Magnetization steps of spins 1 on a supertetrahedron

All 10 sites have spin s = 1. H = Σ J Sᵢ·Sⱼ over 24 bonds:
J = 1 on 1–5, 1–6, 1–7, 2–5, 2–8, 2–9, 3–6, 3–8, 3–10, 4–7, 4–9, 4–10, 5–6, 5–7, 5–8, 5–9, 6–7, 6–8, 6–10, 7–9, 7–10, 8–9, 8–10, 9–10
Bound the lowest energy E(S) of each total spin. With M the total Sᶻ, which M are provably the ground state's in H − hM?

Bounds on E(S) are rounded outwards (lower ones down, upper ones up). Gaps, steps and percentages come from the printed numbers.

The polarized state has E(10) = 24×1 = 24. A magnon Σ uᵢS⁻ᵢ lowers this by ε if εuᵢ = Σⱼ J sⱼ(uᵢ − uⱼ). Here Σⱼ J sⱼ is 3 on {1,2,3,4} and 6 on {5…10}, which leads to ε(ε − 5)(ε − 8)²(ε² − 9ε + 16)³ = 0. The largest ε is 8 (2-fold). With each spin split into 2s spins 1/2, magnons are bosons whose hard cores and SᶻSᶻ repulsion (J > 0) only raise the energy, so E(10 − k) ≥ 24 − 8k, and ε is the saturation field. A mode with this ε has u = 1 on {5,10} and −1 on {6,9}, and 0 elsewhere.

For S = 4, split H − 2M into solvable pieces, whose minima add up to a lower bound. S(A) sums the spins on the sites A. M′ is a piece's own M:
  0.5 S(1,5,6,7)² − M′ is least at spin 0: 0.5×0 − 1×0 = 0; likewise S(2,5,8,9)², S(3,6,8,10)² and S(4,7,9,10)²
The pieces' fields total 1 on 1, 2, 3, 4; 2×1 = 2 on 5…10. The field missing on single spins costs at most 4×1×1 = 4. Subtract the squares' s(s+1) terms, 16. The sum is −4 − 16 = −20, so at M = S, E(S) ≥ −20 + 2S.

A moment bound minimizes ⟨H⟩ requiring only ⟨O†O⟩ ≥ 0 for spin polynomials O of a given degree (at degree 3, scalars and vectors on connected sites), and that S² acts as S(S+1) in the moments used. From degree 2 it also uses two facts about a sector's lowest state: ⟨[H, Sᵢ·Sⱼ×Sₖ]⟩ = 0, and ⟨[O, [H, O]]⟩ ≥ 0 for O = Σ c Sᵢ·Sⱼ. At S = 4 the sizes are 5 (<0.1 s), 69 (<0.1 s) and 508 (0.9 s) moments. Certified bounds on E(S), with the pieces retuned for each S:
S | multiplets | magnons ≥ | pieces ≥ | degree 1 ≥ | degree 2 ≥ | degree 3 ≥ | trial ≤
9 | 9 | 16.000 | 16.000 | 6.167 | 15.923 | 15.999 | 16.000
8 | 45 | 8.000 | 8.000 | −0.001 | 8.833 | 8.951 | 8.955
7 | 155 | 0.000 | 2.000 | −5.167 | 2.727 | 2.852 | 2.879
6 | 405 | −8.000 | −4.000 | −9.331 | −2.399 | −2.328 | −2.301
5 | 837 | −16.000 | −8.000 | −12.492 | −6.551 | −6.429 | −6.373
4 | 1398 | −24.000 | −12.000 | −14.650 | −9.730 | −9.564 | −9.493
3 | 1890 | −32.000 | −14.000 | −15.798 | −11.818 | −11.568 | −11.409
2 | 2025 | −40.000 | −16.000 | −16.001 | −12.997 | −12.703 | −12.551
1 | 1585 | −48.000 | −16.000 | −16.001 | −13.420 | −13.022 | −12.614
0 | 603 | −56.000 | −16.000 | −16.001 | −13.337 | −12.917 | −12.685

Relative to the spectrum's width, about 24 + 12.685 = 36.685, the worst gaps to the trial energies are 118% for magnons (at S = 0), 9.4% for pieces (at S = 2), 27% for degree 1 (at S = 9), 2.2% for degree 2 (at S = 1) and 1.1% for degree 3 (at S = 1).

M = S is lowest wherever its trial energy − hS is below the lower bound − hS′ of every other spin S′. That proves these steps below saturation:
  M = 2 between h = −12.551 + 13.022 = 0.471 and −11.568 + 12.551 = 0.983
  M = 3 between h = −11.409 + 12.703 = 1.294 and −9.564 + 11.409 = 1.845
  M = 4 between h = −9.493 + 11.568 = 2.075 and −6.429 + 9.493 = 3.064
  M = 5 between h = −6.373 + 9.564 = 3.191 and −2.328 + 6.373 = 4.045
  M = 6 between h = −2.301 + 6.429 = 4.128 and 2.852 + 2.301 = 5.153
  M = 7 between h = 2.879 + 2.328 = 5.207 and 8.951 − 2.879 = 6.072
  M = 8 between h = 8.955 − 2.852 = 6.103 and 16 − 8.955 = 7.045
  M = 9 between h = 16 − 8.951 = 7.049 and 24 − 16 = 8
The widest of these, at 3/5 of the full M, spans 13% of the saturation field. The table leaves M = 0 and 1 undecided.